The three lowest ³Pᵉ levels of H⁻, with the repulsion screened at κ = 0.08

Two electrons move in continuous space around a fixed nucleus of charge 1. In atomic units,
H = p₁²/2 + p₂²/2 − 1/r₁ − 1/r₂ + exp(−0.08r₁₂)/r₁₂.
The ³Pᵉ sector has L = 1, even parity and antisymmetry in the positions of 1 and 2. It has no s orbitals, so its continuum starts at E∞ = −0.125, the 2p energy of H. Enclose its lowest levels E₁ ≤ E₂ ≤ E₃, relative to the binding energies Bₖ = E∞ − Eₖ, taking the bound on E₄ from a homotopy.

Bounds and the final ranges are rounded outwards (lower ends down, upper ends up), but Ritz values along the path to the nearest. Gaps, shortfalls and margins come from the printed numbers, unless stated otherwise.

The start. Dropping exp(−0.08r₁₂)/r₁₂ leaves the hydrogenic H(0), whose lowest ³Pᵉ levels are at least −0.25000 (2p²), −0.18056 (2p3p), −0.15625 (2p4p), −0.14500 (2p5p), −0.13889 (2p6p), −0.13521 (2p7p), −0.13282 (2p8p), −0.13118 (2p9p), −0.13000 (2p10p), −0.12914 (2p11p) and −0.12848 (2p12p).

The homotopy. H(t) = H(0) + t × exp(−0.08r₁₂)/r₁₂ increases with t, so a lower bound on a level holds for all later t. Each step picks a t at which level j is still under the known bound ρ on level j + 1, and bounds level j by Temple's inequality, Eⱼ ≥ ⟨H⟩ − σ²/(ρ − ⟨H⟩), for a function of 119 terms with variance σ². It starts from H(0)'s level 6, and rounds each bound down:
t | known | ⟨H(t)⟩ | σ² | new
0.95 | E₆ ≥ −0.13521 | −0.135279 | 4.08e-9 | E₅ ≥ −0.13534
1 | E₅ ≥ −0.13534 | −0.138648 | 6.05e-9 | E₄ ≥ −0.13865
So the index falls from 6 to 4, and that level's Ritz value at t = 1 is −0.13865.

The lowest Ritz values along the path, in the homotopy's space of 119 terms:
t | E₁ | E₂ | E₃ | E₄ | E₅
0 | −0.25000 | −0.18056 | −0.15625 | −0.14500 | −0.13889
0.25 | −0.22627 | −0.17041 | −0.15214 | −0.14302 | −0.13779
0.5 | −0.20627 | −0.16286 | −0.14882 | −0.14130 | −0.13678
0.75 | −0.18968 | −0.15742 | −0.14620 | −0.13984 | −0.13589
1 | −0.17618 | −0.15347 | −0.14417 | −0.13865 | −0.13514

Temple and Lehmann. Take the bound on E₄ as ρ = −0.13865. No level lies between E₃ and ρ, so (H − E₃)(H + 0.13865) ≥ 0. Any ψ with ⟨H⟩ < −0.13865 and variance σ² then gives E₃ ≥ ⟨H⟩ − σ²/(−0.13865 − ⟨H⟩). Temple's bound uses the third Rayleigh–Ritz function, and Lehmann's the function that maximizes the right-hand side, among
ψ = AP(Ω) exp(−0.5r₁ − 0.21r₂) + AP(Ω − 2) exp(−0.75r₁ − 0.75r₂) − (1 ↔ 2),
where wⱼ = xⱼ + iyⱼ, A = w₁z₂ − z₁w₂, and each P(n) is any polynomial of degree n in r₁, r₂, r₁₂ (absent for n < 0). The table gives the Ritz upper bound, that function's variance, the two lower bounds, and the gap from Lehmann to Ritz.
Ω | terms | Ritz | σ² | Temple | Lehmann | gap/B₃ | seconds
1 | 4 | −0.069 | 0.00688 | – | – | – | 0.06
2 | 11 | −0.132 | 0.00178 | – | – | – | 0.1
3 | 23 | −0.1437 | 7.09e-5 | −0.158 | −0.1461 | 0.13 | 0.3
4 | 42 | −0.144167 | 6.61e-7 | −0.14429 | −0.144185 | 9.4e-4 | 0.5
5 | 69 | −0.1441698 | 2.31e-8 | −0.1441740 | −0.1441721 | 1.2e-4 | 0.9
6 | 106 | −0.14416984 | 4.38e-9 | −0.14417064 | −0.14417029 | 2.3e-5 | 2
7 | 154 | −0.144169845 | 6.11e-10 | −0.14416996 | −0.144169911 | 3.4e-6 | 4
Up to Ω = 2 the Ritz value exceeds −0.13865, so no lower bound is given. At Ω = 3, by the unrounded values, Lehmann gives up about 2.5e-4 in ⟨H⟩ to cut σ² from 7.09e-5 to 1.24e-5. Interval arithmetic certifies −0.144169911 ≤ E₃ ≤ −0.144169845, and the upper bound gives the scale B₃ ≈ 0.01917.

A certificate of 12 terms:
ψ = (1 − 0.214r₂ − 0.0448r₁ + 0.173r₁₂ + 0.034r₂² − 0.0231r₂r₁₂ + 0.00297r₁r₁₂ − 0.00299r₂³ + 0.000326r₁r₂² + 0.000653r₂²r₁₂ − 0.000365r₁r₂r₁₂ + 0.0000744r₂⁴) A exp(−0.5r₁ − 0.21r₂) − (1 ↔ 2)
has ⟨H⟩ ≈ −0.144146 and σ² ≈ 2.04e-6. Subtracting 2.04e-6/0.005496 gives E₃ ≥ −0.14452, which is 0.018 B₃ short of the upper bound. Refitting without each term in turn, with unrounded coefficients, multiplies the shortfall by 9.6, 2.8, 1.9, 10, 3.3, 7.8, 1.3, 8.2, 1.7, 5.3, 1.5, 19.

What mattered for E₃. With the space at Ω = 6 restricted in one way at a time, the unrounded bounds lie this far from the unrounded Ritz value at Ω = 7, in units of B₃:
restriction | terms | Ritz above | Lehmann below
full space | 106 | 2.2e-7 | 2.3e-5
without exp(−0.75r₁ − 0.75r₂) | 84 | 4.0e-6 | 3.5e-4
no r₁₂ in P | 37 | 0.017 | 0.012
even powers of r₁₂ in P | 64 | 2.0e-4 | 0.0061
P linear in r₁₂ | 64 | 3.6e-5 | 0.0011
P quadratic in r₁₂ | 83 | 5.3e-7 | 6.4e-5

Level 2. The lower bound on E₃, rounded down, now serves as ρ = −0.14417, with
ψ = AP(Ω) exp(−0.5r₁ − 0.29r₂) + AP(Ω − 2) exp(−0.75r₁ − 0.75r₂) − (1 ↔ 2).
Ω | terms | Ritz | σ² | Temple | Lehmann | gap/B₂ | seconds
1 | 4 | −0.133 | 0.00239 | – | – | – | 0.07
2 | 11 | −0.1518 | 2.15e-4 | −0.180 | −0.1595 | 0.27 | 0.1
3 | 23 | −0.15336 | 2.29e-5 | −0.1559 | −0.15362 | 0.0091 | 0.3
4 | 42 | −0.1534653 | 1.01e-6 | −0.15358 | −0.1534737 | 3.0e-4 | 0.5
5 | 69 | −0.15346839 | 2.49e-8 | −0.1534711 | −0.15346881 | 1.5e-5 | 0.9
6 | 106 | −0.153468447 | 1.04e-9 | −0.15346856 | −0.153468488 | 1.4e-6 | 2
Up to Ω = 1 the Ritz value exceeds −0.14417, so no lower bound is given. At Ω = 2, by the unrounded values, Lehmann gives up about 6.8e-4 in ⟨H⟩ to cut σ² from 2.15e-4 to 5.79e-5. So −0.153468488 ≤ E₂ ≤ −0.153468447, and the upper bound gives the scale B₂ ≈ 0.02847.

A certificate of 11 terms:
ψ = (r₂ + 0.61r₁₂ − 0.13r₂² − 0.086r₁r₂ − 0.054r₂r₁₂ + 0.02r₁r₁₂ + 0.01r₂³ + 0.007r₁r₂² − 0.00057r₂⁴ − 0.00018r₁r₂²r₁₂) A exp(−0.5r₁ − 0.29r₂) + (4) A exp(−0.75r₁ − 0.75r₂) − (1 ↔ 2)
has ⟨H⟩ ≈ −0.153441 and σ² ≈ 1.69e-6. Subtracting 1.69e-6/0.009271 gives E₂ ≥ −0.15363, which is 0.0057 B₂ short of the upper bound. Refitted without each term in turn, the shortfall grows by factors of 15, 18, 6.0, 7.0, 11, 2.4, 3.8, 4.8, 11, 3.3, 8.4.

Uncertified moments of three trial functions for E₂, where a cusp is the mean logarithmic slope of ψ/A at contact:
function | Ritz, Ω = 2 | Lehmann, Ω = 2 | Ritz, Ω = 6
⟨r₁⟩ = ⟨r₂⟩ | 11.87 | 11.19 | 14.05
⟨r₁₂⟩ | 19.73 | 18.48 | 23.88
⟨1/r₁₂⟩ | 0.06234 | 0.06934 | 0.05089
cusp in r₁ (Kato's value: −0.5) | −0.5456 | −0.5139 | −0.5001
cusp in r₁₂ (Kato's value: 0.25) | 0.217 | 0.258 | 0.249

Level 1. The lower bound on E₂, rounded down, now serves as ρ = −0.1535, with
ψ = AP(Ω) exp(−0.5r₁ − 0.34r₂) + AP(Ω − 2) exp(−1.1r₁ − 1.1r₂) − (1 ↔ 2).
Ω | terms | Ritz | σ² | Temple | Lehmann | gap/B₁ | seconds
0 | 1 | −0.1666 | 0.00226 | −0.34 | −0.34 | 3.4 | 0.02
1 | 4 | −0.17606 | 2.54e-5 | −0.1772 | −0.17689 | 0.016 | 0.03
2 | 11 | −0.1761779 | 1.44e-6 | −0.176242 | −0.176214 | 7.1e-4 | 0.07
3 | 23 | −0.17617952 | 3.06e-7 | −0.176194 | −0.1761884 | 1.7e-4 | 0.2
4 | 42 | −0.17617973 | 5.43e-8 | −0.1761822 | −0.1761814 | 3.3e-5 | 0.3
5 | 69 | −0.176179765 | 1.01e-8 | −0.17618022 | −0.17618001 | 4.8e-6 | 0.8
6 | 106 | −0.176179769 | 8.28e-10 | −0.176179806 | −0.176179787 | 3.5e-7 | 1
So −0.176179787 ≤ E₁ ≤ −0.176179769, and the upper bound gives the scale B₁ ≈ 0.05118.

A certificate of 10 terms:
ψ = (1 − 0.057r₂ + 0.18r₁₂ + 0.019r₂² − 0.03r₁r₂ + 0.0072r₁² − 0.0062r₂r₁₂ + 0.016r₁r₁₂ + 0.00061r₁r₂² − 0.00034r₁²r₁₂) A exp(−0.5r₁ − 0.34r₂) − (1 ↔ 2)
has ⟨H⟩ ≈ −0.1761770 and σ² ≈ 1.33e-6. Subtracting 1.33e-6/0.022677 gives E₁ ≥ −0.176236, which is 0.0011 B₁ short of the upper bound. Refitted without each term in turn, the shortfall grows by factors of 45, 1.7, 30, 9.7, 6.1, 1.4, 2.4, 4.5, 2.0, 1.2.

Where the slack in E₁ is. By quadrature, each range of the larger distance holds these shares of the Ritz function's probability and variance:
max(r₁, r₂) | probability at Ω = 5 | σ² at Ω = 2 | σ² at Ω = 5
below 2 | < 0.1% | 6.0% | 5.8%
2 to 5 | 5.8% | 40.4% | 39.1%
5 to 10 | 53.2% | 40.2% | 43.9%
10 to 30 | 41.0% | 13.4% | 10.8%
above 30 | < 0.1% | < 0.1% | 0.4%

What the starting level buys:
start at t = 0 | steps in t | E₄ ≥ | margin over E₃'s upper bound, in B₃
E₄ ≥ −0.145 | none | −0.145 | too low
E₅ ≥ −0.13889 | 0.93 | −0.13905 | 0.27
E₆ ≥ −0.13521 | 0.95, 1 | −0.13865 | 0.29
E₇ ≥ −0.13282 | 0.96, 1, 1 | −0.13865 | 0.29
E₈ ≥ −0.13118 | 0.965, 1, 1, 1 | −0.13865 | 0.29
E₉ ≥ −0.13 | 0.96, 1, 1, 1, 1 | −0.13865 | 0.29
E₁₀ ≥ −0.12914 | 0.96, 1, 1, 1, 1, 1 | −0.13865 | 0.29
E₁₁ ≥ −0.12848 | 0.96, 1, 1, 1, 1, 1, 1 | −0.13865 | 0.29

What follows. One unit of energy is about 27.211 eV, and the approximate values come from the lower ends. The last 2 columns show how far each lower bound falls short of the best upper one, divided by that level's scale.
k | Bₖ | ≈ Bₖ in eV | H(0) | Lehmann
1 | 0.051179769 to 0.051179787 | 1.39 | 1.4 | 3.5e-7
2 | 0.028468447 to 0.028468488 | 0.775 | 0.95 | 1.4e-6
3 | 0.019169845 to 0.019169911 | 0.522 | 0.63 | 3.4e-6
The fourth ³Pᵉ level is bound by at most 0.014.